A Schur complement for hard-core bosons on an open chain of six sites

The bonds ⟨ij⟩ are 1–2, 2–3, 3–4, 4–5, 5–6. N bosons, at most one to a site, have H = Σ [V nᵢnⱼ − t(bᵢ†bⱼ + bⱼ†bᵢ)]. Enclose the lowest eigenvalue E₀ for
  (a) N = 3; t = 1; V = 8
  (b) N = 3; t = 1; V = 6
  (c) N = 3; t = 1; V = 2

Bounds, including intermediate ones, are rounded outwards (lower ones down, upper ones up). Percentages come from the rounded numbers as printed.

(a) No off-diagonal element is positive, so by Perron–Frobenius some ground state is nonnegative and has every symmetry. Up to the site permutation (1 6)(2 5)(3 4), the amplitudes (with their weights) are ψ₁ on 111000 (2), ψ₂ on 110100 (2), ψ₃ on 110010 (2), ψ₄ on 110001 (2), ψ₅ on 101100 (2), ψ₆ on 101010 (2), ψ₇ on 101001 (2), ψ₈ on 100110 (2), ψ₉ on 011100 (2), ψ₁₀ on 011010 (2). The weight w counts the configurations that share an amplitude. H is symmetric for the squared norm Σ wψ², and ⟨H⟩ = Σ wψ(Hψ)/Σ wψ². On the amplitudes, H acts as
  (Hψ)₁ = 16ψ₁ − ψ₂
  (Hψ)₂ = −ψ₁ + 8ψ₂ − ψ₃ − ψ₅
  (Hψ)₃ = −ψ₂ + 8ψ₃ − ψ₄ − ψ₆
  (Hψ)₄ = −ψ₃ + 8ψ₄ − ψ₇
  (Hψ)₅ = −ψ₂ + 8ψ₅ − ψ₆ − ψ₉
  (Hψ)₆ = −ψ₃ − ψ₅ − ψ₇ − ψ₈ − ψ₁₀
  (Hψ)₇ = −ψ₄ − ψ₆ − ψ₇ − ψ₈
  (Hψ)₈ = −ψ₆ − ψ₇ + 8ψ₈ − ψ₁₀
  (Hψ)₉ = −ψ₅ + 16ψ₉ − ψ₁₀
  (Hψ)₁₀ = −ψ₆ − ψ₈ − ψ₉ + 7ψ₁₀

Single out ψ₇, which has the lowest diagonal entry. Call its index a, and write Hₐₖ for the coefficient of ψₖ in (Hψ)ₐ. The block Q of the other amplitudes has no positive off-diagonal element. So for any positive vector u, it exceeds the diagonal matrix of the ratios dₖ = (Qu)ₖ/uₖ by a sum of squares. Eliminating those amplitudes then proves H ≥ E, if E is below every dₖ and Σₖ HₐₖHₖₐ/(dₖ − E) ≤ Hₐₐ − E. With u = (1, 1, 1, 1, 1, 7, 2, 1, 2) the ratios are 15, 5, −1, 7, −1, −6/7, 7/2, 13, 2, and E = −2.1 passes:
  1/(7 + 2.1) + 1/(−6/7 + 2.1) + 1/(7/2 + 2.1) ≤ 1.0931 ≤ −1 + 2.1 = 1.1.

With u = (1, 1, 3, 3, 3, 20, 5, 1, 3) the ratios are 15, 1, 0, 7, 2/3, −7/10, 17/5, 10, −5/3, and E = −2.05 passes:
  1/(7 + 2.05) + 1/(−7/10 + 2.05) + 1/(17/5 + 2.05) ≤ 1.0348 ≤ −1 + 2.05 = 1.05.

For an upper bound, ψ = (0, 0, 2, 3, 2, 19, 26, 5, 0, 3) has Hψ = (0, −4, −6, −4, −3, −38, −53, −8, −5, −3) and ⟨H⟩ = (−24 − 24 − 12 − 1444 − 2756 − 80 − 18)/(8 + 18 + 8 + 722 + 1352 + 50 + 18) = −2179/1088 ≤ −2.0027. Second-order perturbation theory, Hₐₐ − Σₖ HₐₖHₖₐ/(Hₖₖ − Hₐₐ), gives −1 − 1/9 − 1 − 1/9 ≈ −2.222, provably too low.

Hence −2.05 ≤ E₀ ≤ −2.0027, a gap of 2.4% of the trial energy's depth below the best unsymmetrized configuration (at 0). Numerically (uncertified) E₀ ≈ −2.0078, so the lower bound has 89% of the slack.

(b) Now
  (Hψ)₁ = 12ψ₁ − ψ₂
  (Hψ)₂ = −ψ₁ + 6ψ₂ − ψ₃ − ψ₅
  (Hψ)₃ = −ψ₂ + 6ψ₃ − ψ₄ − ψ₆
  (Hψ)₄ = −ψ₃ + 6ψ₄ − ψ₇
  (Hψ)₅ = −ψ₂ + 6ψ₅ − ψ₆ − ψ₉
  (Hψ)₆ = −ψ₃ − ψ₅ − ψ₇ − ψ₈ − ψ₁₀
  (Hψ)₇ = −ψ₄ − ψ₆ − ψ₇ − ψ₈
  (Hψ)₈ = −ψ₆ − ψ₇ + 6ψ₈ − ψ₁₀
  (Hψ)₉ = −ψ₅ + 12ψ₉ − ψ₁₀
  (Hψ)₁₀ = −ψ₆ − ψ₈ − ψ₉ + 5ψ₁₀

Single out ψ₇. With u = (1, 1, 2, 2, 2, 10, 3, 1, 2) the ratios are 11, 1, −1/2, 5, 0, −9/10, 2, 8, −2, and E = −2.17 passes:
  1/(5 + 2.17) + 1/(−9/10 + 2.17) + 1/(2 + 2.17) ≤ 1.1667 ≤ −1 + 2.17 = 1.17.

For an upper bound, ψ = (0, 1, 3, 4, 3, 21, 28, 6, 0, 4) has Hψ = (−1, 0, −8, −7, −4, −44, −59, −17, −7, −7) and ⟨H⟩ = (−48 − 56 − 24 − 1848 − 3304 − 204 − 56)/(2 + 18 + 32 + 18 + 882 + 1568 + 72 + 32) = −1385/656 ≤ −2.1112. Second-order perturbation theory gives −1 − 1/7 − 1 − 1/7 ≈ −2.286, provably too low.

Hence −2.17 ≤ E₀ ≤ −2.1112, a gap of 2.8% of the trial energy's depth below the best unsymmetrized configuration (at 0). Numerically E₀ ≈ −2.1169, so the lower bound has 90% of the slack.

(c) Now
  (Hψ)₁ = 4ψ₁ − ψ₂
  (Hψ)₂ = −ψ₁ + 2ψ₂ − ψ₃ − ψ₅
  (Hψ)₃ = −ψ₂ + 2ψ₃ − ψ₄ − ψ₆
  (Hψ)₄ = −ψ₃ + 2ψ₄ − ψ₇
  (Hψ)₅ = −ψ₂ + 2ψ₅ − ψ₆ − ψ₉
  (Hψ)₆ = −ψ₃ − ψ₅ − ψ₇ − ψ₈ − ψ₁₀
  (Hψ)₇ = −ψ₄ − ψ₆ − ψ₇ − ψ₈
  (Hψ)₈ = −ψ₆ − ψ₇ + 2ψ₈ − ψ₁₀
  (Hψ)₉ = −ψ₅ + 4ψ₉ − ψ₁₀
  (Hψ)₁₀ = −ψ₆ − ψ₈ − ψ₉ + ψ₁₀

Single out ψ₇. With u = (1, 5, 11, 10, 9, 33, 18, 4, 15) the ratios are −1, −11/5, −26/11, 9/10, −8/3, −53/33, −2/3, −2, −8/3, and E = −2.7 passes:
  1/(9/10 + 2.7) + 1/(−53/33 + 2.7) + 1/(−2/3 + 2.7) ≤ 1.6838 ≤ −1 + 2.7 = 1.7.

For an upper bound, ψ = (0, 2, 5, 5, 4, 16, 18, 9, 2, 7) has Hψ = (−2, −5, −13, −13, −12, −43, −48, −23, −3, −20) and ⟨H⟩ = (−20 − 130 − 130 − 96 − 1376 − 1728 − 414 − 12 − 280)/(8 + 50 + 50 + 32 + 512 + 648 + 162 + 8 + 98) = −299/112 ≤ −2.6696. Second-order perturbation theory gives −1 − 1/3 − 1 − 1/3 ≈ −2.667, provably too high.

Hence −2.7 ≤ E₀ ≤ −2.6696, a gap of 1.1% of the trial energy's depth below the best unsymmetrized configuration (at 0). Numerically E₀ ≈ −2.6725, so the lower bound has 90% of the slack.